A moment bootstrap for the Hubbard model with exchange on the Laves graph at n = 1

Spin-½ electrons move on an infinite three-dimensional lattice with sites A, B, C and D in each cell. Each cell's bonds, with the far end's cell offset in brackets, are A–B, A–C, A–D, B–C(1,0,0), C–D(0,1,0), D–B(0,0,1). Each site has three bonds.

  H = Σ_bonds [−t T_ij + J S_i·S_j] + Σ_sites (U/2) q_i²,

with T_ij = Σ_σ (c†_iσ c_jσ + h.c.), q_i = n_i − 1 and S_i the spin at i. Here t = 1, J = −0.4 and U = 12. There is n = 1 electron per site, and e is the ground-state energy per site. Which families of operators raise the lower bound on e most?

Bounds on e are rounded outwards (lower ones down, upper ones up), and a tiny safety margin can shift even round values. Gaps and percentages come from the rounded bounds.

For any operators O_a, the matrix ⟨O_a† O_b⟩ is positive semidefinite. The expectation values (moments) of a ground state averaged over the symmetries of H, particle–hole included, obey this. So the least energy of all symmetric moments that do, and that have the given density, is a lower bound, which a sum of squares certifies. Sites are named by position, so B100 is site B of cell (1,0,0). The equation of motion
  [c↑(A000), H] = 12(n↓(A000) − ½) c↑(A000) − [c↑(B000) + c↑(C000) + c↑(D000)] − 0.2([S(B000) + S(C000) + S(D000)]·σ c(A000))↑
suggests which O to try, with σ the Pauli matrices.

Positive density matrices on single bonds, kept throughout, give e ≥ −0.861641. At that optimum the amplitudes g = ⟨c†_i↑ c_j↑⟩ around a site have Σg² = 3 × 0.367² ≈ 0.404, above Pauli's limit ⟨n↑⟩(1 − ⟨n↑⟩) = 0.500 × 0.500 ≈ 0.250. Operators are taken from windows: those of radius 0 to 3, counted in bonds, around the sites A000 B000 hold 2, 6, 14 and 30 sites. Taking as O every c_i and c†_i in the largest window gives −0.718234. That optimum has Σg² = 3 × 0.263² ≈ 0.208. The site is empty, spin up, spin down or doubly occupied with probabilities 0.041, 0.459, 0.459 and 0.041, for which Cauchy–Schwarz allows 0.459(√0.041 + √0.041)² ≈ 0.075, so no state has these moments. Adding b_iσ = (2n_i,−σ − 1)c_iσ gives −0.407127. With windows of radius 0, 1, 2 and 3 this bound is −0.861640, −0.417475, −0.408569 and −0.407127.

Upper bounds come from trial states. Uncorrelated sites, filled at random so as to minimize just the on-site terms, have energy 0. A Hartree–Fock state (local spins up to 0.50, a net spin of 0.50 per site) gives e ≤ −0.149999. Separate rods holding 5/6 of the bonds, in matrix-product states of bond dimension 1, give e ≤ −0.124999. A gap is the distance from a lower bound to −0.149999, relative to the energy 0.149999 gained over the uncorrelated sites.

Each round now tries every remaining family and keeps the best. One-site operators fill the window of radius 3, and the others that of radius 2, which has 13 bonds. Here a pair i, j is a bond; a triple i, j, k is any three connected sites; l is two bonds from i. Adjoints and all spin components are included. The 4-site ρ is the density matrix of the sites A000 B000 C000 D000. A ground state also has ⟨[H, O]⟩ = 0, which is tried for number-conserving O of low degree whose equation needs no new moments. Each entry is the rise of the rounded lower bound, in percent of the distance 0.257128 from −0.407127 to the upper bound, and 0 stands for anything under 0.05.
family | new moments at first | round 1 | round 2
{n_i, n_i², S_i, c†_i c_j} | 153 | 52.6 | 0
{c_i c_i, c_i c_j} | 51 | 52.6 | 0
q_i c_j | 72 | 31.4 | 1.7
S_i c_j | 92 | 88.6 | kept
c†_i c_j c_j | 72 | 28.7 | 2.5
S_i S_j | 35 | 0 | 0
S_i b_j | 92 | 81.5 | 11.4
q_i b_j | 72 | 26.8 | 0.3
c†_i c_j c_k | 749 | 3.5 | 4.5
q_i q_j c_k | 248 | 0 | 0
S_i c_l | 190 | 4.4 | 0.4
4-site ρ | 105 | 80.2 | 1.5
⟨[H, O]⟩ = 0 | 0 | no equations | 0
Most of what 4-site ρ offered in round 1 is also supplied by S_i c_j. Most of what S_i b_j offered in round 1 is also supplied by S_i c_j.

In the ladder each row adds to those above it. The last columns are some uncertified means at one optimum. Sums and limits use their unrounded values.
added | moments | largest matrix | seconds for this solve alone | lower bound | gap | q_i² | T_ij | S_i·S_j | Σg² | its Cauchy–Schwarz limit
bonds only | 7 | 4 | <0.1 | −0.861641 | 474% | 0.160 | 1.468 | −0.630 | 0.404 | 0.135
c_i | 24 | 30 | <0.1 | −0.718234 | 379% | 0.082 | 1.053 | −0.614 | 0.208 | 0.075
b_i | 55 | 60 | <0.1 | −0.407127 | 171% | 0.063 | 0.549 | −0.065 | 0.057 | 0.059
S_i c_j | 147 | 86 | 0.1 | −0.179373 | 20% | 0.042 | 0.297 | −0.023 | 0.017 | 0.040
S_i b_j | 294 | 112 | 0.5 | −0.150001 | 0.0013% | 0.00001 | 0.00009 | 0.250 | 0.000 | 0.00002
A spin with three neighbours has Σ_j S_i·S_j ≥ −1.25. In the row 'c_i', a site holds a spin with probability 0.918, which allows −1.148, yet the sum is −1.841. The later rows respect this to 0.01.

From the bound −0.150001 after round 2, leaving out b_i costs 0.387632; c_i costs 0.386054; S_i c_j costs 0.047621; S_i b_j costs 0.029372.

Result: −0.150001 ≤ e ≤ −0.149999, so the bounds meet to within a few units of the last digit.